Three-photon Rabi model with a Kerr term: which of two sectors lies lower

A doublet (σz = ±1, σ₊ = σ₋† = |↑⟩⟨↓|) couples to an untruncated oscillator a. In units of a's quantum,
H = a†a + 0.1σz + 0.1a†²a² + 0.3(a³ + a†³)(σ₊ + σ₋).
E₁ is the lowest energy among the states that H connects to |0,↑⟩ (no quanta), and E₂ the same for |1,↑⟩. Enclose E₂ − E₁.

Bounds are rounded outwards (lower ones down, upper ones up), and pivots are rounded down. Gaps come from the printed numbers.

First sector. a³σ₋ annihilates |0,↑⟩, and a†³σ₋ and a†³σ₊ alternately generate |0,↑⟩, |3,↓⟩, |6,↑⟩, |9,↓⟩, |12,↑⟩, …. In this chain d(n) = ⟨n|H|n⟩ and β(n) = ⟨n−1|H|n⟩², counting sites from 0.
|6j,↑⟩: d(2j) = 6j + 0.1 + 0.1(6j)(6j−1) = 3.6j² + 5.4j + 0.1, β(2j) = 0.09(6j)(6j−1)(6j−2).
|6j+3,↓⟩: d(2j+1) = (6j+3) − 0.1 + 0.1(6j+3)(6j+2) = 3.6j² + 9j + 3.5, β(2j+1) = 0.09(6j+3)(6j+2)(6j+1).
Thus d = 0.1, 3.5, 9.1, 16.1, 25.3, 35.9, 48.7, 62.9, … and β = 0, 0.54, 10.8, 45.36, 118.8, 245.7, 440.64, 718.2, ….

Second sector. a³σ₋ annihilates |1,↑⟩, and a†³σ₋ and a†³σ₊ alternately generate |1,↑⟩, |4,↓⟩, |7,↑⟩, |10,↓⟩, |13,↑⟩, ….
|6j+1,↑⟩: d(2j) = (6j+1) + 0.1 + 0.1(6j+1)(6j) = 3.6j² + 6.6j + 1.1, β(2j) = 0.09(6j+1)(6j)(6j−1).
|6j+4,↓⟩: d(2j+1) = (6j+4) − 0.1 + 0.1(6j+4)(6j+3) = 3.6j² + 10.2j + 5.1, β(2j+1) = 0.09(6j+4)(6j+3)(6j+2).
Thus d = 1.1, 5.1, 11.3, 18.9, 28.7, 39.9, 53.3, 68.1, … and β = 0, 2.16, 18.9, 64.8, 154.44, 302.4, 523.26, 831.6, ….

In the first sector, ψ = (100, −61, 49, −39, 28, −19, 12, −7, 4, −2, 1) has Σψ² = 19002 and Σdψ² = 1000 + 13023.5 + 21849.1 + 24488.1 + 19835.2 + 12959.9 + 7012.8 + 3082.1 + 1268.8 + 388.4 + 117.1 = 105025, and the links subtract 2(6100√0.54 + 2989√10.8 + 1911√45.36 + 1092√118.8 + 532√245.7 + 228√440.64 + 84√718.2 + 28√1092.96 + 8√1579.5 + 2√2192.4) ≥ 111583, so ⟨H⟩ ≤ (105025 − 111583)/19002 ≤ −0.345. For any weight q > 0, a link can lower the energy by at most qψ(n)² + (β/q)ψ(n−1)², by a completed square. So H ≥ diag R, with R(n) = d(n) − q(n) − β(n+1)/q(n+1) and q(0) = 0. In the second sector, q(2j) = 0.1(6j+1)(6j) and q(2j+1) = 0.1(6j+4)(6j+3) give
R(2j) = 3.6j² + 6.6j + 1.1 − 0.1(6j+1)(6j) − 0.9(6j+2) = 0.6j − 0.7,
R(2j+1) = 3.6j² + 10.2j + 5.1 − 0.1(6j+4)(6j+3) − 0.9(6j+5) = 0.6j − 0.6.
Beyond site 10, R(n) ≥ R(11) = 2.4 ≥ x = −0.223, so there the pivots of H − x, eliminated inwards by p(n) = d(n) − x − β(n+1)/p(n+1), are at least q(n). From q(11) = 112.2, rounding down:
p(10): 124.323 − 3231.36/112.2 → 95.523
p(9): 103.723 − 2427.3/95.523 → 78.312
p(8): 85.323 − 1769.04/78.312 → 62.733
p(7): 68.323 − 1242/62.733 → 48.524
p(6): 53.523 − 831.6/48.524 → 36.385
p(5): 40.123 − 523.26/36.385 → 25.741
p(4): 28.923 − 302.4/25.741 → 17.175
p(3): 19.123 − 154.44/17.175 → 10.13
p(2): 11.523 − 64.8/10.13 → 5.126
p(1): 5.323 − 18.9/5.126 → 1.635
p(0): 1.323 − 2.16/1.635 → 0.001
All are positive, so E₂ ≥ −0.223 > −0.345 ≥ E₁.

Conversely, for E₂, ψ = (200, −180, 152, −121, 87, −59, 37, −22, 12, −6, 2) has Σψ² = 123232 and Σdψ² = 44000 + 165240 + 261075.2 + 276714.9 + 217230.3 + 138891.9 + 72967.7 + 32960.4 + 12254.4 + 3726 + 496.4 = 1225557.2, and the links subtract 2(36000√2.16 + 27360√18.9 + 18392√64.8 + 10527√154.44 + 5133√302.4 + 2183√523.26 + 814√831.6 + 264√1242 + 72√1769.04 + 12√2427.3) ≥ 1252648, so ⟨H⟩ ≤ (1225557.2 − 1252648)/123232 ≤ −0.219. For E₁, q(2j) = 0.1(6j)(6j−1) and q(2j+1) = 0.1(6j+3)(6j+2) give
R(2j) = 3.6j² + 5.4j + 0.1 − 0.1(6j)(6j−1) − 0.9(6j+1) = 0.6j − 0.8,
R(2j+1) = 3.6j² + 9j + 3.5 − 0.1(6j+3)(6j+2) − 0.9(6j+4) = 0.6j − 0.7.
Beyond site 10, R(n) ≥ R(11) = 2.3 ≥ x = −0.349, and from q(11) = 105.6:
p(10): 117.449 − 2946.24/105.6 → 89.549
p(9): 97.449 − 2192.4/89.549 → 72.966
p(8): 79.649 − 1579.5/72.966 → 58.001
p(7): 63.249 − 1092.96/58.001 → 44.405
p(6): 49.049 − 718.2/44.405 → 32.875
p(5): 36.249 − 440.64/32.875 → 22.845
p(4): 25.649 − 245.7/22.845 → 14.893
p(3): 16.449 − 118.8/14.893 → 8.472
p(2): 9.449 − 45.36/8.472 → 4.094
p(1): 3.849 − 10.8/4.094 → 1.21
p(0): 0.449 − 0.54/1.21 → 0.002
Hence 0.122 ≤ E₂ − E₁ ≤ −0.219 + 0.349 = 0.13.

With more digits, and the two gaps' sum relative to the splitting of about 0.125:
last site kept | E₁ | E₂ | both gaps/splitting | decided | time
1 | [−0.75, −0.05] | [−0.65, 0.62] | 16 | no | 10 ms
3 | [−0.47, −0.16] | [−0.37, 0.21] | 7.1 | no | 10 ms
6 | [−0.356, −0.292] | [−0.24, −0.12] | 1.5 | yes | 10 ms
10 | [−0.3473, −0.3457] | [−0.2220, −0.2200] | 0.029 | yes | 10 ms
14 | [−0.3471346, −0.3471290] | [−0.2218904, −0.2218840] | 9.6e-5 | yes | 10 ms
So 0.125238 ≤ E₂ − E₁ ≤ 0.125251 from the last row, against 1 without the coupling. The last row's upper states have ⟨a†a⟩ ≈ 3.10 and ⟨σz⟩ ≈ 0.406, against ⟨a†a⟩ ≈ 5.49 and ⟨σz⟩ ≈ 0.173 (uncertified).

With the couplings scaled by λ:
λ | E₂ − E₁
0.25 | [0.975, 0.976]
0.5 | [0.895, 0.896]
0.75 | [0.719, 0.720]
1 | [0.125, 0.126]
1.25 | [0.00000356, 0.00000357]
1.5 | [−0.0000000005, 0.0000000008]
2 | [−0.0000000006, 0.0000000006]